Magnetization curves of an Ising model on the square-hexagon-dodecagon lattice, with J₁, J₁′, J₂, J₃ and J₄

The infinite square-hexagon-dodecagon lattice has sites (1,−4), (3,−4), (4,−3), (4,−1), (−4,1), (3,1), (4,2), (−4,3), (1,3), (−3,4), (−1,4), (2,4), repeated with periods (5,5) and (−5,10), with metric R² = x² + xy + y². Each site has a spin σ = ±1, and H = Σ J σᵢσⱼ, counting each pair once, with couplings labelled by symmetry class.

class | R² | example | pairs per site
1 | 3 | (3,1) to (4,2) | 1/2
1′ | 3 | (4,−1) to (3,1) | 1/2
2 | 4 | (3,1) to (1,3) | 1/2
3 | 7 | (4,2) to (1,3) | 1/2
4 | 9 | (3,1) to (6,1) | 1

Bound the least energy per site E₀ at each magnetization M from 0 to 1, for (J₁, J₁′, J₂, J₃, J₄) = (6, 3, 2, 1, 3), (12, 3, 2, 3, 1) and (8, 8, 3, 2, −3).

With spatial averages M = ⟨σ⟩ and C = ⟨σᵢσⱼ⟩, the energy per site is E = (1/2)J₁C₁ + (1/2)J₁′C₁′ + (1/2)J₂C₂ + (1/2)J₃C₃ + J₄C₄. An inequality that holds in every state of a small cluster can be averaged over all the cluster's symmetry images. That makes it a linear constraint on these moments in any configuration, periodic or not. Below, a, b, c, … are the values on a cluster's sites, in order, and brackets give the classes of their pairs. Coexisting domains of two structures attain the chord between their points (M, E). Kanamori's method proves a chord to be E₀ by writing E minus the chord as a sum of nonnegative terms.

For (6, 3, 2, 1, 3), E = 3C₁ + (3/2)C₁′ + C₂ + (1/2)C₃ + 3C₄. A search of periodic cells suggests these structures, with moments (M, C₁, C₁′, C₂, C₃, C₄):
I: σ = −1 only at (4,−3), (6,1), (4,2), (1,3), (−1,4), (1,8), with periods (5,5), (−5,10) (12-site cell); (0, −1, 1/3, −1, 1, −1/3); E = −4
II: σ = −1 only at (2,−11), (1,−7), (−12,1), (8,1), (−6,2), (4,2), (1,3), (−3,4), with periods (5,5), (15,−15) (24-site cell); (1/3, −1/3, −1/3, −1/3, 1/3, −1/3); E = −8/3
III: σ = −1 only at (4,−1), (8,1), (2,4), with periods (5,5), (−5,10) (12-site cell); (1/2, 0, 0, 0, 0, 0); E = 0
IV: σ = +1 everywhere; (1, 1, 1, 1, 1, 1); E = 9

On the pair a (3,1), b (1,3) [in class 2], L₁ = ⟨(1−a)(1−b)⟩ = 1 − 2M + C₂ ≥ 0.
On (3,1), (4,2) [in class 1], L₂ = ⟨(1−a)(1−b)⟩ = 1 − 2M + C₁ ≥ 0.
On the equilateral triangle a (6,−2), b (3,1), c (6,1) [all pairs in class 4], ⟨(a+b+c)²⟩ = 3 + 6C₄ ≥ 1, as the sum is odd, so L₃ = 1 + 3C₄ ≥ 0.
On (4,−1), (3,1), (4,2) [bc in class 1; ab in 1′; ac in 4], (a+b+c)² ≥ 1 gives L₄ = 1 + C₁ + C₁′ + C₄ ≥ 0.
On the rectangle a (3,1), b (4,2), c (1,3), d (2,4) [ab, cd in 1; ac, bd in 2; ad, bc in 3], ⟨(a+b+c+d−1)²⟩ = 5 − 8M + 4C₁ + 4C₂ + 4C₃ ≥ 1, so L₅ = 1 − 2M + C₁ + C₂ + C₃ ≥ 0.
Chord I–II is exact, as E − (4M − 4) = (1/2)L₁ + L₂ + (1/2)L₃ + (3/2)L₄ + (1/2)L₅ ≥ 0.
On (3,1), (6,1) [in class 4], L₆ = ⟨(1−a)(1−b)⟩ = 1 − 2M + C₄ ≥ 0.
On (4,−1), (3,1) [in class 1′], L₇ = ⟨(1−a)(1−b)⟩ = 1 − 2M + C₁′ ≥ 0.
Chord II–III is exact, as E − (16M − 8) = (1/2)L₁ + (5/2)L₂ + (1/2)L₅ + 3L₆ + (3/2)L₇ ≥ 0.
On (4,2), (1,3) [in class 3], L₈ = ⟨(1−a)(1−b)⟩ = 1 − 2M + C₃ ≥ 0.
Chord III–IV is exact, as E − (18M − 9) = L₁ + 3L₂ + 3L₆ + (3/2)L₇ + (1/2)L₈ ≥ 0.

So in a field, with energy E − hM, M = 0 for 0 < h < 4, M = 1/3 for 4 < h < 16, M = 1/2 for 16 < h < 18 and M = 1 for h > 18. A linear program at fixed M also bounds E₀, starting from the range that the one-site moment leaves each term alone (Fréchet's inequalities). The table gives its bound at the M of I, II and III as larger clusters are admitted, and the worst gap there, relative to the 4 by which I beats a random arrangement with the same M, which has E = 0.

M | 0 | 1/3 | 1/2 | gap
each term alone (Fréchet) | −9 | −3 | 0 | 125%
plus L on ≤ 3 sites | −5 | −3 | 0 | 25%
plus L on ≤ 4 sites | −4 | −8/3 | 0 | 0

For (12, 3, 2, 3, 1), E = 6C₁ + (3/2)C₁′ + C₂ + (3/2)C₃ + C₄. The candidates are:
V: σ = −1 only where x ≡ 2, 4 mod 5 (12-site cell); (0, −1, −1, 1, −1, 1); E = −7
VI: σ = −1 only at (4,2), (−1,4), (1,6), (1,8), with periods (5,5), (−5,10) (12-site cell); (1/3, −1/3, −1/3, 1/3, −1/3, −1/3); E = −3
III: M = 1/2, E = 0
IV: M = 1, E = 11

Chord V–VI is exact, as E − (12M − 7) = 4L₂ + L₄ + L₅ + (1/2)L₇ + (1/2)L₈ ≥ 0.
Chord VI–III is exact, as E − (18M − 9) = 5L₂ + L₅ + L₆ + (3/2)L₇ + (1/2)L₈ ≥ 0.
Chord III–IV is exact, as E − (22M − 11) = L₁ + 6L₂ + L₆ + (3/2)L₇ + (3/2)L₈ ≥ 0.
So M = 0 for 0 < h < 12, M = 1/3 for 12 < h < 18, M = 1/2 for 18 < h < 22 and M = 1 for h > 22. At M = 0 the linear program's bound, with Fréchet's inequalities always kept, drops from −7 to −25/3 without L₄ and −9 without L₅. No other single L matters there.

For (8, 8, 3, 2, −3), E = 4C₁ + 4C₁′ + (3/2)C₂ + C₃ − 3C₄. The candidates are:
VII: σ = −1 only where 4x − y ≡ 1, 2, 13, 14 mod 15 (12-site cell); (0, −1, −1, −1, 1, 1); E = −23/2
VIII: σ = −1 only where 4x − y ≡ 4, 7 mod 15 (12-site cell); (1/2, 0, 0, 0, 0, 1); E = −3
IV: M = 1, E = 15/2

Chord VII–VIII is exact, as E − (17M − 23/2) = (1/2)L₁ + 3L₂ + L₅ + 4L₇ + 3(1 − C₄) ≥ 0.
Chord VIII–IV is exact, as E − (21M − 27/2) = (3/2)L₁ + 4L₂ + 4L₇ + L₈ + 3(1 − C₄) ≥ 0.
So M = 0 for 0 < h < 17, M = 1/2 for 17 < h < 21 and M = 1 for h > 21. At M = 0 the linear program's bound drops from −23/2 to −27/2 without L₅. No other single L matters there.

The searches whose results were kept took under 0.01 s, with candidate clusters and inequalities already listed.